Proving the ground-state spin of a seven-site cluster with 10 bonds as a site energy varies

The seven sites have one orbital each, and the 10 bonds are 1–2–3–4–5, 1–4, 1–5, 1–6, 1–7, 2–6 and 3–6. The Hamiltonian is H = −t Σ hᵢⱼ + U Σ nᵢ↑nᵢ↓, where hᵢⱼ = Σσ (c†ᵢσ cⱼσ + h.c.) hops along a bond. Here t = 1 and U = 12, so energies are in units of t.

Let H(λ) be this Hamiltonian with the energy of site 4 raised by λ. E(S) is the finite model's lowest energy with six electrons and total spin S. Which spin is lowest at each point of 4 ≤ λ ≤ 6?

Lower bounds are rounded down, intervals where the spin is proved are rounded inwards, and those that contain a crossing outwards. Percentages come from the printed intervals.

Values on a grid prove nothing in between, but each E is a minimum of functions linear in λ, and so is concave. It therefore lies above the chord through any two lower bounds, between their points, and below the straight line ⟨H(λ)⟩ of any one trial state, whose slope is that state's occupation of the shifted sites. The lower bounds below come from verified Cholesky factorizations (the numbers of multiplets are 490 for S = 0 and 588 for S = 1; 0.9 s in all), and the lines from the lowest state at each point, rounded upwards.

λ | E(0) ≥ | line above E(0) | E(1) ≥ | line above E(1) | other spins ≥
4 | −2.1422 | −3.1824 + 0.2601λ | −2.1100 | −3.0979 + 0.2471λ | −1.6938
5 | −1.9302 | −2.7875 + 0.1715λ | −1.9163 | −2.5213 + 0.1211λ | −1.5340
5.4 | −1.8667 | −2.6601 + 0.147λ | −1.8710 | −2.4429 + 0.106λ | −1.4851
6 | −1.7876 | −2.4971 + 0.1183λ | −1.8131 | −2.3397 + 0.0878λ | −1.4233

The lines above E(0) from λ = 4 and 5 meet at λ ≈ 4.457, at a height of −2.0231. The nearest rival chord, under E(1), is at −2.0215 there and clears both ends too, so S = 0 on that whole interval. Between λ = 5 and 5.4, the chord under E(1) minus the line −2.7875 + 0.1715λ above E(0) goes from 0.0137 to −0.0096, which gives S = 0 from 5 up to 5.235. Between λ = 5.4 and 5, the chord under E(0) minus the line −2.4429 + 0.106λ above E(1) goes from 0.0038 to −0.0173, which gives S = 1 from 5.4 down to 5.33. The points were chosen one at a time, each near the middle of a long stretch that was still open. Using every interval's chords and the lines from its two ends, they decide this much:

point added | proved | share of the range left open
4 and 6 | S = 0 on (4, 4.28); S = 1 on (5.72, 6) | 72%
5 | S = 0 on (4, 5.2); S = 1 on (5.54, 6) | 17%
5.4 | S = 0 on (4, 5.26); S = 1 on (5.33, 6) | 3.5%

The singlet and the triplet cross somewhere in 5.26 ≤ λ ≤ 5.33. At λ = 5.4 their lines' slopes are 0.147 and 0.106, so raising λ favours the triplet.